Two qubits with YY coupling, and one mode with tilted coupling

With Pauli matrices X, Y, Z and an untruncated oscillator a, in units of a's quantum,
H = 1.5(Z₁ + Z₂) + Y₁Y₂ + a†a + (0.8(X₁ − X₂) + 0.4(Z₁ − Z₂))(a + a†).
Bound the ground energy E from below, by sums of squares and by constraints on the ground state's moments.

Bounds are rounded outwards (lower ones down, upper ones up). Gaps and percentages come from the printed numbers, unless stated otherwise.

H is real and commutes with the relabelling (2 → 1, 1 → 2, a → −a). A Ritz state with up to 20 quanta gives E ≤ −3.96602362, which is S ≈ 0.804 below the uncoupled level at −3.162. Dropping the square A†A with A = 0.8(X₁ − X₂) + 0.4(Z₁ − Z₂) + a leaves −1.6 + 1.5(Z₁ + Z₂) + 1.28X₁X₂ + 0.64(X₁Z₂ + Z₁X₂) + Y₁Y₂ + 0.32Z₁Z₂, so E ≥ −4.4827, a gap of 0.64 S.

Any other squares A†A may be dropped too, if what remains acts on the qubits alone. Letting A combine a, a† and qubit operators of the same symmetry gives −4.0444, closing 85% of that gap. Further terms in A, the best pair first, with the runners-up in brackets:
X₁X₂a and X₁X₂a†: −4.0301, 88% closed (in their place, the pair with Z₁Z₂a would reach about −4.0347 and that with Y₁Y₂a −4.0418).
Y₁Y₂a and Y₁Y₂a†: −3.9911, 95% closed (in their place, the pair with Z₁Z₂a would reach about −3.9911 and that with (X₁a + X₂a) −4.0301).
(X₁Z₂a + Z₁X₂a) and (X₁Z₂a† + Z₁X₂a†): −3.9800, 97% closed (in their place, the pair with (i(Y₁a + Y₂a)) would reach about −3.9801 and that with Z₁Z₂a −3.9816).
(X₁a + X₂a) and (X₁a† + X₂a†): −3.9724, 99% closed (in their place, the pair with (i(X₁Y₂a + Y₁X₂a)) would reach about −3.9730 and that with (i(Y₁Z₂a + Z₁Y₂a)) −3.9745).

Pruned and rounded, such a certificate is H = R + Σ Qᵢⱼvᵢ†vⱼ, with Q positive semidefinite and given by its lower triangle:
v = (X₁ − X₂, i(Y₁ − Y₂), Z₁ − Z₂, i(X₁Y₂ − Y₁X₂), X₁Z₂ − Z₁X₂, i(Y₁Z₂ − Z₁Y₂), a, a†),
Q = [0.72; −0.394, 0.302; 0.28, −0.154, 0.29; −0.053, 0.047, −0.174, 0.14; 0.082, −0.127, −0.006, 0.009, 0.099; −0.139, 0.103, 0.014, −0.042, −0.057, 0.062; 0.625, −0.182, 0.298, −0.06, −0.096, −0.049, 0.863; 0.175, −0.182, 0.102, −0.06, 0.096, −0.049, 0, 0.137].
Expanding reproduces H's terms with oscillators, here up to adjoints and relabelling:
X₁a: 0.625 + 0.175 = 0.8
Z₁a: 0.298 + 0.102 = 0.4
a†a: 0.863 + 0.137 = 1
iY₁a: 0.182 − 0.182 = 0
iX₁Y₂a: 0.06 − 0.06 = 0
X₁Z₂a: −0.096 + 0.096 = 0
iY₁Z₂a: 0.049 − 0.049 = 0
What remains is R = −3.363 + 0.372(X₁ + X₂) + 0.228(Z₁ + Z₂) + 0.36X₁X₂ + 0.554(X₁Z₂ + Z₁X₂) + 0.55Y₁Y₂ − 0.204Z₁Z₂, whose lowest eigenvalue gives E ≥ −4.069. This short version closes 80% of the first gap.

Allowing every A that is linear in the oscillator is the same as minimizing ⟨H⟩ over moments of degree 2 with all ⟨A†A⟩ ≥ 0, and gives −3.9718. An eigenstate also has ⟨[H, O]⟩ = 0, which that optimum violates. Of the most violated cases, these four gain most, with shares from unrounded bounds:
[H, X₁a] = −0.8 + 0.4iY₁ + 0.8X₁X₂ + 0.4X₁Z₂ − X₁a + 3iY₁a − 2iZ₁Y₂a + 0.8i(Y₁a² + Y₁a†a) has the mean 0.033. Imposed alone, it closes 9.3% of what is left.
[H, Z₁a] = −0.4 − 0.8iY₁ + 0.8Z₁X₂ + 0.4Z₁Z₂ − Z₁a + 2iX₁Y₂a − 1.6i(Y₁a² + Y₁a†a) has the mean 0.018. Imposed alone, it closes 1.3% of what is left.
[H, iY₁Z₂a] = 0.4iY₁ + 0.4X₁Z₂ − 0.8(Y₁Y₂ + Z₁Z₂) − 2X₂a + 3X₁Z₂a − iY₁Z₂a + 0.8(X₁Z₂a² + X₁Z₂a†a) − 1.6(Y₁Y₂a² + Y₁Y₂a†a + Z₁Z₂a² + Z₁Z₂a†a) has the mean 0.033. Imposed alone, it closes under 1% of what is left.
[H, iX₁Y₂a] = −0.8iY₂ − 0.4(X₁X₂ + Y₁Y₂) + 0.8X₁Z₂ + 2Z₁a + 3(X₁X₂a − Y₁Y₂a) − iX₁Y₂a − 0.8(X₁X₂a² + X₁X₂a†a + Y₁Y₂a² + Y₁Y₂a†a) + 1.6(X₁Z₂a² + X₁Z₂a†a) has the mean 0.018. Imposed alone, it closes under 1% of what is left.
A ground state has ⟨O†[H, O]⟩ ≥ 0 as well, since O cannot lower its energy. One case limits the fourth moment:
O = a²: ⟨1.6(X₁a†²a − X₂a†²a) + 0.8(Z₁a†²a − Z₂a†²a) + 2a†²a²⟩ ≤ 0.

In the table O runs over the products whose commutator fits the degree, and ⟨Oᵢ†[H, Oⱼ]⟩ is a positive matrix.
constraints | moments | lower bound | gap/S | time
degree 2: squares | 29 | −3.9718 | 0.0072 | 20 ms
and [H, O] | 29 | −3.9692 | 0.0040 | 20 ms
and O†[H, O] | 29 | −3.9692 | 0.0040 | 30 ms
degree 4: squares alone | 68 | −3.9718 | 0.0072 | 50 ms
and O†[H, O] for O = a² | 68 | −3.9674 | 0.0017 | 30 ms
and [H, O] | 68 | −3.96651 | 6.0e-4 | 40 ms
and O†[H, O] | 68 | −3.96602410* | 6.0e-7 | 0.2 s
*Proved, but the solver was too inaccurate to tell whether these constraints give more.
Squares of degree 4 alone gain nothing, as their quartic terms cannot cancel. The solver's residuals are bounded with the ground state's ‖aᵏψ‖ ≤ 2.4ᵏ, which follows from taking those powers for O. Maximizing ⟨H⟩ under the last row's constraints gives E ≤ −3.952 with no trial state.

With ⟨H⟩ held below the Ritz bound, the sixth row encloses these moments of the equal mixture of ground states:
moment | first row's optimum (uncertified) | proved
⟨Z₁⟩ | −0.510 | [−0.52, −0.50]
⟨Y₁Y₂⟩ | −0.187 | [−0.178, −0.175]
⟨X₁a⟩ | −1.101 | [−1.13, −1.09]
⟨Z₁a⟩ | −0.416 | [−0.42, −0.40]
⟨a²⟩ | 2.095 | [2.08, 2.14]
⟨a†a⟩ | 1.934 | [1.92, 2.00]